A sum of squares for the ionic Hubbard model on a bow tie

The operator cᵢσ removes an electron of spin σ, with nᵢσ = c†ᵢσcᵢσ and nᵢ = nᵢ↑ + nᵢ↓. Summing over both spins, over all sites and over the bonds 1–2, 1–3, 2–3, 3–4, 3–5, 4–5, H = −Σ t(c†ᵢσcⱼσ + h.c.) + Σ U nᵢ↑nᵢ↓ + Σ ε nᵢ. There are N particles. Enclose the lowest eigenvalue E₀ for
  t = −2 on 1–3, 3–4 and 1 elsewhere; U = −2; ε = −3 on site 3 and 0 elsewhere; N = 2

Bounds are rounded outwards (lower ones down, upper ones up). Unless stated otherwise, percentages come from the rounded numbers as printed.

The aim is to write the energy as a constant plus squares A†A, whose means cannot be negative. H is unchanged by complex conjugation, ↑ ↔ ↓ and the site permutation (1 4)(2 5). Average the ground state over the group that these generate, and write ≃ between operators that then have equal means. Then H ≃ −6n₃↑ − 8c†₁↑c₂↑ + 16c†₁↑c₃↑ − 8c†₂↑c₃↑ − 4n₁↑n₁↓ − 4n₂↑n₂↓ − 2n₃↑n₃↓. Take
  A₁ = 6c₁↑ − 4c₂↑ + 4c₃↑ − n₃↓c₃↑
    A₁†A₁ = 36n₁↑ + 16n₂↑ + 16n₃↑ − 7n₃↑n₃↓ − (24c†₁↑c₂↑ − 24c†₁↑c₃↑ + 16c†₂↑c₃↑ + 6n₃↓c†₁↑c₃↑ − 4n₃↓c†₂↑c₃↑ + h.c.) ≃ 36n₁↑ + 16n₂↑ + 16n₃↑ − 48c†₁↑c₂↑ + 48c†₁↑c₃↑ − 32c†₂↑c₃↑ − 7n₃↑n₃↓ − 12n₃↑c†₁↓c₃↓ + 8n₃↑c†₂↓c₃↓
  A₂ = 2c†₁↑ + c†₄↑ − 6n₃↓c†₃↑
    A₂†A₂ = 5 − 4n₁↑ + 36n₃↓ − n₄↑ − 36n₃↑n₃↓ − (2c†₁↑c₄↑ − 12n₃↓c†₁↑c₃↑ − 6n₃↓c†₃↑c₄↑ + h.c.) ≃ 5 − 5n₁↑ + 36n₃↑ − 4c†₁↑c₄↑ − 36n₃↑n₃↓ + 36n₃↑c†₁↓c₃↓
  A₃ = 10n₁↑ − 2n₁↓ + 3c†₁↑c₃↑ − n₃↑n₃↓
    A₃†A₃ = 100n₁↑ + 4n₁↓ + 9n₃↑ − 40n₁↑n₁↓ − 9n₁↑n₃↑ + n₃↑n₃↓ − 20n₁↑n₃↑n₃↓ + 4n₁↓n₃↑n₃↓ + (30c†₁↑c₃↑ − 6n₁↓c†₁↑c₃↑ + h.c.) ≃ 104n₁↑ + 9n₃↑ + 60c†₁↑c₃↑ − 40n₁↑n₁↓ − 9n₁↑n₃↑ + n₃↑n₃↓ − 12n₁↑c†₁↓c₃↓ − 16n₁↑n₃↑n₃↓
  A₄ = 8n₂↑ − c†₂↑c₃↑ + 4c†₃↑c₂↑ − n₃↑n₃↓
    A₄†A₄ = 80n₂↑ + n₃↑ − 17n₂↑n₃↑ + n₃↑n₃↓ − 16n₂↑n₃↑n₃↓ − (8c†₂↑c₃↑ + 4n₃↓c†₂↑c₃↑ + h.c.) ≃ 80n₂↑ + n₃↑ − 16c†₂↑c₃↑ − 17n₂↑n₃↑ + n₃↑n₃↓ − 8n₃↑c†₂↓c₃↓ − 16n₂↑n₃↑n₃↓
  A₅ = 2n₁↑ + 4c†₃↓c₁↓ + n₃↑n₃↓
    A₅†A₅ = 4n₁↑ + 16n₁↓ − 16n₁↓n₃↓ + n₃↑n₃↓ + 4n₁↑n₃↑n₃↓ + (8n₁↑c†₁↓c₃↓ + 4n₃↑c†₁↓c₃↓ + h.c.) ≃ 20n₁↑ − 16n₁↑n₃↑ + n₃↑n₃↓ + 16n₁↑c†₁↓c₃↓ + 8n₃↑c†₁↓c₃↓ + 4n₁↑n₃↑n₃↓
  A₆ = c†₅↑c₅↓ (a G condition, as squares of one-body operators are called)
    A₆†A₆ = n₅↓ − n₅↑n₅↓ ≃ n₂↑ − n₂↑n₂↓
  (Σn − 2) ≃ −2 + 4n₁↑ + 4n₂↑ + 2n₃↑, whose mean is 0
Let W = 5A₁†A₁ + A₂†A₂ + 4A₃†A₃ + 5A₄†A₄ + 3A₅†A₅ + 120A₆†A₆ − 165(Σn − 2), and compare it with the energy term by term:
operator | coefficient in W | in 30H
c†₁↑c₂↑ | 5·(−48) = −240 | −240
c†₁↑c₃↑ | 5·48 + 4·60 = 480 | 480
c†₂↑c₃↑ | 5·(−32) + 5·(−16) = −240 | −240
n₁↑n₁↓ | 4·(−40) = −160 | −120
n₂↑n₂↓ | 120·(−1) = −120 | −120
n₃↑n₃↓ | 5·(−7) − 36 + 4 + 5 + 3 = −59 | −60
n₃↑ | 5·16 + 36 + 4·9 + 5 − 165·2 = −173 | −180
n₁↑ | 5·36 − 5 + 4·104 + 3·20 − 165·4 = −9 | 0
n₃↑c†₁↓c₃↓ | 5·(−12) + 36 + 3·8 = 0 | 0
n₂↑ | 5·16 + 5·80 + 120 − 165·4 = −60 | 0
n₃↑c†₂↓c₃↓ | 5·8 + 5·(−8) = 0 | 0
c†₁↑c₄↑ | −4 | 0
n₁↑n₃↑n₃↓ | 4·(−16) + 3·4 = −52 | 0
n₁↑c†₁↓c₃↓ | 4·(−12) + 3·16 = 0 | 0
n₁↑n₃↑ | 4·(−9) + 3·(−16) = −84 | 0
n₂↑n₃↑n₃↓ | 5·(−16) = −80 | 0
n₂↑n₃↑ | 5·(−17) = −85 | 0
1 | 5 − 165·(−2) = 335 | 0
So 30H ≃ W − 335 + 9n₁↑ + 60n₂↑ − 7n₃↑ + 4c†₁↑c₄↑ + 40n₁↑n₁↓ + 84n₁↑n₃↑ + 85n₂↑n₃↑ − n₃↑n₃↓ + 52n₁↑n₃↑n₃↓ + 80n₂↑n₃↑n₃↓. As ⟨W⟩ ≥ 0 and products of n's have means in [0, 1] and the other terms in [−½, ½], E₀ ≥ (−335 − 7 − 2 − 1)/30 = −23/2 = −11.5.

For an upper bound, fill the orbital (−1, 0, 3, −1, 0) with both spins. Then γᵢⱼ = ⟨c†ᵢcⱼ⟩ for one spin is the sum of vᵢvⱼ/|v|² over the orbitals v, so γ₁₁ = γ₄₄ = 1/11, γ₂₂ = γ₅₅ = γ₁₂ = γ₂₃ = γ₃₅ = γ₄₅ = 0, γ₃₃ = 9/11, γ₁₃ = γ₃₄ = −3/11. By Wick's theorem, ⟨nᵢnⱼ⟩ = γᵢᵢγⱼⱼ − γᵢⱼ², without the last term for opposite spins, so ⟨n₁↑n₁↓⟩ = ⟨n₄↑n₄↓⟩ = 1/121, ⟨n₂↑n₂↓⟩ = ⟨n₅↑n₅↓⟩ = 0, ⟨n₃↑n₃↓⟩ = 81/121. This gives 16·(−3/11) = −48/11 from the hopping, −4·(1/121) − 2·(81/121) = −166/121 from the interaction and −6·(9/11) = −54/11 from the site terms. So ⟨H⟩ = −1288/121 ≤ −10.6446.

Hence −11.5 ≤ E₀ ≤ −10.6446, a gap of 20% of the energy that the trial state gains by hopping (4.364). Numerically (uncertified) E₀ ≈ −10.9043, so the lower bound has 70% of the slack. Of the unrounded lower bound's slack in the ground state, in shares rounded to add up, the squares in turn hold 16%, 11%, 22%, 7%, 5%, 7%, and the leftover terms 32%.